Choosing moments to bound the energy of a seven-site cluster with 11 bonds in the Hubbard model

The seven sites have one orbital each, and the 11 bonds are 1–2–3–4–5–6, 1–6, 2–6, 2–7, 3–6, 4–7 and 5–7. The Hamiltonian is H = −t Σ hᵢⱼ + U Σ nᵢ↑nᵢ↓, where hᵢⱼ = Σσ (c†ᵢσ cⱼσ + h.c.) hops along a bond. Here t = 1 and U = 8, so energies are in units of t.

E₀ is the lowest energy of this finite lattice model with four electrons. Which of 10 families of constraints raise a lower bound on it most cheaply?

Bounds are rounded outwards (lower ones down, upper ones up), and in the table of candidates, shares between 1.5% and 2% are rounded down. Unless stated otherwise, gaps and percentages come from the printed numbers.

The one-electron levels are −3.240, −1.435, −0.263, 0, 0.744, 2 and 2.195, so four free electrons close a shell below a gap of 1.172, at a total of −9.35. With the interaction, the best determinant found, which breaks spin symmetry with |n↑ − n↓| up to 0.77, gives E₀ ≤ −5.5873, and a Lanczos vector of spin 0 over 441 determinants gives E₀ ≤ −7.1079. Their difference, 1.5206, serves as the correlation energy.

A ground state makes the matrix ⟨A†B⟩ positive semidefinite for A, B in any list of operators, and has ⟨A†(Σnᵢ − 4)⟩ = 0, so the least ⟨H⟩ under these conditions is a lower bound. The first list has 1, cᵢσ, nᵢ, nᵢ↑nᵢ↓, cᵢ↑cᵢ↓, the spins Sᵢ and their adjoints. Averaging over spin rotations and the symmetry (2↔6, 5↔7) leaves 99 unknown moments, and the bound is −9.3507, which up to rounding is no better than dropping the interaction. No state has the optimal moments found. They make site 4 empty, single and double with probabilities p₀ = 0.276, p₁ = 0.724 and p₂ = 0.000, for which Cauchy–Schwarz limits √(⟨h₃₄⟩² + ⟨h₄₅⟩² + ⟨h₄₇⟩²) to √(8p₁)(√p₀ + √p₂) = 1.26, yet they have √(0.316² + 1.290² + 1.290²) = 1.85.

At site 3 the equations of motion are
  [c₃↑, H] = −c₂↑ − c₄↑ − c₆↑ + 8n₃↓c₃↑,
  [n₃↓c₃↑, H] = 8n₃↓c₃↑ − (n₃↓c₂↑ − S⁻₃c₂↓ + c†₂↓c₃↑c₃↓) − (n₃↓c₄↑ − S⁻₃c₄↓ + c†₄↓c₃↑c₃↓) − (n₃↓c₆↑ − S⁻₃c₆↓ + c†₆↓c₃↑c₃↓).
They suggest some of these 10 candidates, each taken together with adjoints, spin-rotated images and i ↔ j:
- Hubbard operators: nᵢ↓cᵢ↑ on the 7 sites
- bond hops: c†ᵢσ cⱼσ′ on the 11 bonds
- spin-dressed electrons: Sᶻᵢcⱼ↑ + S⁻ᵢcⱼ↓ on the 11 bonds
- charge-dressed electrons: nᵢcⱼ↑ on the 11 bonds
- pair-dressed holes: c†ⱼ↓cᵢ↑cᵢ↓ on the 11 bonds
- exchange operators: Sᵢ·Sⱼ on the 11 bonds
- spin-dressed Hubbard operators: Sᶻᵢ(nⱼ↓ − ½)cⱼ↑ + S⁻ᵢ(nⱼ↑ − ½)cⱼ↓ on the 11 bonds
- distant spin dressings: Sᶻᵢcₖ↑ + S⁻ᵢcₖ↓ on the 9 pairs i, k two bonds apart
- two-site density matrices: ρ ⪰ 0 on the 11 bonds
- three-site density matrices: ρ ⪰ 0 on the 19 connected triples

Each round tries every candidate left. The table gives the share of the remaining gap that it closes, and in brackets the moments that it adds. Of those that close at least 2% and a third of the round's largest share, the best per added moment is kept. A row ends when its family is kept. We stop after six rounds. Figures for sets whose bounds aren't printed use unrounded values.

candidate | round 1 | round 2 | round 3 | round 4 | round 5 | round 6
Hubbard operators | 71% (37) | 52% (18)
bond hops | 50% (194) | 20% (182) | 6% (182) | 1% (146) | 1.7% (115) | 4% (85)
spin-dressed electrons | 0% (178) | 14% (159) | 67% (206)
charge-dressed electrons | 13% (172) | 11% (153) | 31% (200) | 32% (315) | 37% (368)
pair-dressed holes | 59% (160) | 35% (148) | 17% (204) | 27% (317) | 28% (379) | 28% (494)
exchange operators | 0% (87) | 0% (87) | 0% (87) | 1% (81) | 1% (59) | 1% (59)
spin-dressed Hubbard operators | 0% (210) | 7% (191) | 39% (206) | 39% (294) | 35% (432) | 29% (574)
distant spin dressings | 0% (131) | <0.1% (131) | 38% (156) | 55% (253)
two-site density matrices | 46% (19)
three-site density matrices | 64% (704) | 32% (685) | 45% (670) | 41% (555) | 29% (523) | 28% (425)

round | added | moments | largest block | seconds for the kept set | E₀ ≥ | gap/correlation energy
1 | two-site density matrices | 118 | 10 | 0.1 | −8.3103 | 79%
2 | Hubbard operators | 136 | 10 | 0.1 | −7.6837 | 38%
3 | spin-dressed electrons | 342 | 22 | 0.2 | −7.2992 | 13%
4 | distant spin dressings | 595 | 32 | 0.6 | −7.1942 | 5.7%
5 | charge-dressed electrons | 963 | 44 | 1.6 | −7.1622 | 3.6%
6 | three-site density matrices | 1388 | 44 | 3.3 | −7.1472 | 2.6%

The distant spin dressings work together with the Hubbard operators: they raise the bound by under 0.001 in round 2, but by 0.222 in round 3. Once the two-site density matrices are in, the gain from bond hops falls from 1.128 to 0.244. Leaving one family out of the final set multiplies its gap by 1.00 (two-site density matrices), 7.4 (Hubbard operators), 3.1 (spin-dressed electrons), 2.2 (distant spin dressings), 1.56 (charge-dressed electrons) and 1.38 (three-site density matrices).

Here are some uncertified moments of the optima found, beside the symmetry-averaged trial state's. Some spin correlations are left out.

moment | round 1 | round 2 | round 6 | trial state
⟨n₁⟩ | 0.638 | 0.554 | 0.556 | 0.552
⟨n₂⟩ | 0.619 | 0.560 | 0.567 | 0.568
⟨n₃⟩ | 0.446 | 0.547 | 0.435 | 0.420
⟨n₄⟩ | 0.602 | 0.604 | 0.644 | 0.650
⟨n₅⟩ | 0.538 | 0.588 | 0.616 | 0.621
⟨n₁↑n₁↓⟩ | 0.004 | 0.006 | 0.011 | 0.012
⟨n₂↑n₂↓⟩ | 0.007 | 0.013 | 0.020 | 0.021
⟨n₃↑n₃↓⟩ | 0.0003 | 0.009 | 0.008 | 0.009
⟨n₄↑n₄↓⟩ | 0.006 | 0.010 | 0.020 | 0.021
⟨n₅↑n₅↓⟩ | 0.005 | 0.010 | 0.017 | 0.018
⟨h₁₂⟩ | 0.918 | 0.905 | 0.881 | 0.885
⟨h₂₃⟩ | 0.862 | 0.745 | 0.840 | 0.854
⟨h₂₆⟩ | 0.858 | 0.899 | 0.953 | 0.968
⟨h₂₇⟩ | 0.509 | 0.332 | 0.166 | 0.128
⟨h₃₄⟩ | 0.525 | 0.578 | 0.327 | 0.292
⟨S₁·S₂⟩ | – | – | −0.121 | −0.125
⟨S₂·S₃⟩ | – | – | −0.094 | −0.096
⟨S₂·S₆⟩ | – | – | −0.173 | −0.175
⟨S₂·S₇⟩ | – | – | −0.015 | −0.008

The mean occupations per one-electron orbital, each rounded on its own, are:

level | round 1 | round 2 | round 6 | trial state
−3.240 | 1.978 | 1.865 | 1.819 | 1.822
−1.435 | 1.529 | 1.470 | 1.681 | 1.716
−0.263 | 0.065 | 0.448 | 0.159 | 0.115
0.000 | 0.393 | 0.209 | 0.145 | 0.124
0.744 | 0.022 | 0.003 | 0.093 | 0.101
2.000 | 0.0001 | 0.001 | 0.058 | 0.068
2.195 | 0.013 | 0.005 | 0.047 | 0.054

With the multipliers checked in interval arithmetic, the families kept give −7.1472 ≤ E₀ ≤ −7.1079. For other values of U, here is the bracket with the first list and Hubbard operators, and the share of it that one more family closes.

U | −8 | −2 | 1 | 2 | 4 | 16
E₀ ≤ | −18.982 | −10.849 | −8.820 | −8.399 | −7.794 | −6.521
E₀ ≥ | −19.539 | −11.028 | −8.864 | −8.541 | −8.153 | −7.466
bond hops | 0% | 0.3% | 4% | 5% | 5% | 8%
spin-dressed electrons | 12% | 43% | 71% | 71% | 69% | 62%
charge-dressed electrons | 40% | 47% | 56% | 50% | 42% | 36%
pair-dressed holes | 21% | 40% | 52% | 44% | 30% | 9%
exchange operators | 0% | 0% | 0% | 0% | 0% | 0%
spin-dressed Hubbard operators | 10% | 27% | 40% | 37% | 34% | 45%
distant spin dressings | 11% | 42% | 60% | 60% | 55% | 28%
two-site density matrices | 3% | 7% | 18% | 17% | 14% | 14%
three-site density matrices | 36% | 46% | 52% | 51% | 50% | 52%